Free energy of a mixed-spin Heisenberg cluster of seven sites

Quantum spins a, b, d, e, f, g of size 1 and c of size 1/2 have H = ΣJ S·S′ = −(a·b + a·e + a·f + b·f + d·e) + a·c + b·c + c·d + c·f + c·g. With ħ and Boltzmann's constant 1, bound F = −T ln Z at T = 2.

Bounds are rounded outwards (lower ones down, upper ones up), and the gaps between them come from the printed numbers.

There are 3⁶ × 2 = 1458 states. With X = S(S + 1) = 2 and 3/4, the means mₙ of Hⁿ over them are m₁ = 0, m₂ = ΣJ²XX′/3 = (5×2² + 5×(3/4)×2)/3 = 55/6 and, with four triangles, abc, abf, acf and bcf, m₃ = (2/3)ΣΠ(JX) − ΣJ³XX′/6 = (2/3)(−3×3 − 8) − (−25/2)/6 = −37/4. Exact integer traces give the next ones as 5573/24, −263875/432, 2509375/288, −20856073/576.

Adding angular momenta, −b·(a + f) ≥ −2, c·(a + b + d + f + g) ≥ −3, −e·(a + d) ≥ −2 and −a·f ≥ −1, so H ≥ −8. Likewise −(a·b + a·f + b·f) ≤ 3, c·(a + b + d + f + g) ≤ 5/2 and −e·(a + d) ≤ 3, so H ≤ 17/2.

Z/1458 is the mean over the spectrum of φ(x) = exp(−(1/2)x), whose derivatives alternate in sign. A Gauss, Radau or Lobatto rule replaces the spectrum by a few weighted nodes with the same first K moments. It fixes none, one or both of those two ends as nodes, and the others are the roots of an orthogonal polynomial. By Hermite's remainder it overestimates Z if it has a node at −8, and otherwise underestimates it.
K = 2: Radau gives (55/439) φ(−8) + (384/439) φ(55/48) ≈ 6.840 + 0.493, so F ≥ −18.555.
   Radau gives (867/977) φ(−55/51) + (110/977) φ(17/2) ≈ 1.5216 + 0.0016, so F ≤ −15.411.
K = 3: Lobatto gives 0.08217 φ(−8) + 0.8644 φ(83/353) + 0.05343 φ(17/2) ≈ 4.486 + 0.769 + 0.001, so F ≥ −17.889.
   Gauss, from the roots of 330x² + 333x − 3025, gives 0.4178 φ(−3.574) + 0.5822 φ(2.565) ≈ 2.495 + 0.161, so F ≤ −16.523.
K = 4: Radau, from the roots of 30862x² − 48833x − 191263, gives 0.04214 φ(−8) + 0.559454 φ(−1.82099) + 0.3984 φ(3.403) ≈ 2.3008 + 1.3906 + 0.0727, so F ≥ −17.221.
   Radau, from the roots of 11824x² + 33175x − 85477, gives 0.293404 φ(−4.43555) + 0.6848 φ(1.630) + 0.02180 φ(17/2) ≈ 2.6955 + 0.3031 + 0.0003, so F ≤ −16.766.
K = 5: Lobatto, from the roots of 7305462x² − 134371x − 47960945, gives 0.03319 φ(−8) + 0.4455 φ(−2.553) + 0.5108 φ(2.571) + 0.01054 φ(17/2) ≈ 1.812 + 1.597 + 0.141 + 0.0002, so F ≥ −17.104.
   Gauss, from the roots of x³ + 2.1010x² − 23.212x − 10.009, gives 0.13925 φ(−5.803) + 0.60337 φ(−0.4185) + 0.25738 φ(4.121) ≈ 2.535 + 0.744 + 0.033, so F ≤ −16.964.
K = 6: Radau, from the roots of x³ − 1.457x² − 17.58x + 12.04, gives 0.023344 φ(−8) + 0.2500 φ(−3.878) + 0.55852 φ(0.6649) + 0.16810 φ(4.670) ≈ 1.275 + 1.738 + 0.401 + 0.016, so F ≥ −17.035.
   Radau, from the roots of x³ + 4.0711x² − 17.684x − 24.252, gives 0.10226 φ(−6.2737) + 0.5318 φ(−1.152) + 0.3607 φ(3.355) + 0.005203 φ(17/2) ≈ 2.355 + 0.946 + 0.067 + 7×10⁻⁵, so F ≤ −16.998.

Twenty traces took 1 s. Gaps are relative to −T ln 1458 − F, which is 2.45 at the last row's midpoint, and K = 11 is skipped.
K | F ≥ | F ≤ | gap
6 | −17.035 | −16.998 | 1.5%
7 | −17.0252 | −17.0170 | 0.33%
8 | −17.0209 | −17.0191 | 0.073%
9 | −17.02035 | −17.02004 | 0.013%
10 | −17.020175 | −17.020124 | 0.0021%
12 | −17.0201575 | −17.0201564 | 4.5×10⁻⁵%
For the lower bound at K = 6, the bond-by-bond floor −10 gives −17.061, and the floor −7.98 from a certified diagonalization gives −17.035.

The susceptibility has χT = tr M²e^(−H/T)/Z, with M = ΣSᶻ. The same rules bound that trace, on the spectrum weighted by M², and it is divided by the opposite bound on Z. The mean of M² over all states is ΣX/3 = 17/4, that of M²H is (2/9)ΣJXX′ = −25/9, and higher powers of H give 3161/72, −53563/432, 3474859/2592, −11331095/1728. With K = 12:
T | F ≥ | F ≤ | χT ≥ | χT ≤
8 | −58.874 | −58.873 | 4.638 | 4.639
4 | −30.361 | −30.360 | 5.112 | 5.113
2 | −17.021 | −17.020 | 6.246 | 6.247
1 | −11.537 | −11.536 | 8.241 | 8.249
1/2 | −9.48 | −9.44 | 9.80 | 10.55